Delsarte–Yudin bounds for 24 particles on the sphere S³ with the flat-topped repulsion exp(−r⁸)

N = 24 classical particles lie on the unit sphere in ℝ⁴, and r is the chord between two. The energy E sums exp(−r⁸) over all 276 pairs, and E₀ is its minimum. Particles may coincide.

Bounds are rounded outwards (lower ones down, upper ones up). Gaps and the slack on the trial come from the printed bounds, and shares of the slack are rounded so that they add up.

Write exp(−r⁸) as f(t), with t = x·y = 1 − r²/2. The zonal polynomials of S³ are P₁ = t, P₂ = (4t² − 1)/3, P₃ = 2t³ − t, P₄ = (16t⁴ − 12t² + 1)/5, P₅ = (16t⁵ − 16t³ + 3t)/3, … By the addition theorem, each structure factor S_k = 1 + (1/12) Σ_pairs P_k(t) is a sum of squares. For h = Σ c_k P_k,
E = 288 c₀ − 12 h(1) + Σ_pairs (f − h) + 12 Σ_(k≥1) c_k S_k,
so E₀ ≥ 288 c₀ − 12 h(1) if h ≤ f and c₁, c₂, … ≥ 0. Numerically f = 0.174 + 0.489 P₁ + 0.561 P₂ + 0.251 P₃ − 0.183 P₄ − 0.369 P₅ − 0.202 P₆ + … The negative P₄ term rules out h = f.

Linear programs find h, and interval arithmetic proves h ≤ f. The dual optimum (uncertified) gives a particle w partners at each contact point t, and its first negative S_k shows the least degree worth trying next. Up to degree 1 nothing beats h = 0 noticeably.
degree | t (w) with w ≥ 0.01 | f(t) | lower bound | next S_k ≤ −0.002 (k ≤ 20) | seconds
2 | −1 (4.4), 0.182 (18.6) | <10⁻¹², 0.001 | 0.1 | S₃ = −6.5 | 0.03
3 | −0.591 (9.3), 0.299 (13.1), 1 (0.57) | <10⁻¹², 0.021, 1 | 10.18 | S₄ = −0.59 | 0.02
4 | −0.608 (8.9), 0.274 (13.4), 1 (0.71) | <10⁻¹², 0.012, 1 | 10.47 | S₇ = −0.89 | 0.04
7 | −0.685 (4.8), −0.445 (4.8), 0.299 (12.7), 1 (0.64) | <10⁻¹², <10⁻¹², 0.021, 1 | 10.88 | – | 0.04

The best of 300 descents puts the particles on 12 sites, to within r = 0.02: 12 sites holding 2. Pairs of sites lie at t = −0.767 (×8), −0.608 (×12), −1/3 (×6), 0.175 (×4), 0.217 (×12), 0.256 (×24). Its S_k start 0, 0.027, 0.012, 1.7, 5.1, 1.9. Its verified energy gives 10.88 ≤ E₀ ≤ 12.83. Relative to the upper bound, the gap is 99% at degree 2, 21% at 3, 18% at 4 and 15% at 7.

A short certificate is exactly
h = 0.0789 + 0.267 P₁ + 0.331 P₂ + 0.252 P₃ + 0.005 P₄ + 0.066 P₇,
with h ≤ f proved on 13 subintervals. It has h(1) = 0.9999 against f(1) = 1, so E₀ ≥ 10.72. Its slack on the trial is 2.11. From unrounded values, the S_k supply 23.4% of that, including S₂ (5.0%), S₄ (4.8%) and S₇ (11.9%). The table shares out the rest, assigning the trial's pairs to the nearest local minimum of f − h.
t | P₁, P₂, P₃, P₄, P₇ | f | h | pairs | share of slack
−0.689 | −0.689, 0.3, 0.035, −0.218, −0.035 | <10⁻¹² | −0.0005 | 80 | 6.5%
−0.447 | −0.447, −0.067, 0.268, −0.152, −0.075 | <10⁻¹² | −0.0007 | 24 | 3.0%
0.299 | 0.299, −0.214, −0.246, 0.011, −0.086 | 0.0210 | 0.0204 | 160 | 67.1%
1 | 1, 1, 1, 1, 1 | 1.0000 | 0.9999 | 12 | under 0.1%

The same h gives E₀ ≥ 0.03945N² − 0.49995N for every N.
N | lower | trial's sites × occupancy | upper
22 | 8.09 | 8×2 + 6×1 | 10.45
23 | 9.37 | 11×2 + 1×1 | 11.72
24 | 10.72 | 12×2 | 12.83
25 | 12.15 | 11×2 + 3×1 | 14.37
26 | 13.66 | 1×3 + 10×2 + 3×1 | 16.56

Must particles come close? If all pairs have r ≥ r₀, h ≤ f is only needed there, and degree 20 gives E ≥ 11.50 for r₀ = 0.2, E ≥ 12.34 for r₀ = 0.3 and E ≥ 13.75 for r₀ = 0.4. The last exceeds the upper bound, so every ground state has a pair with r < 0.4.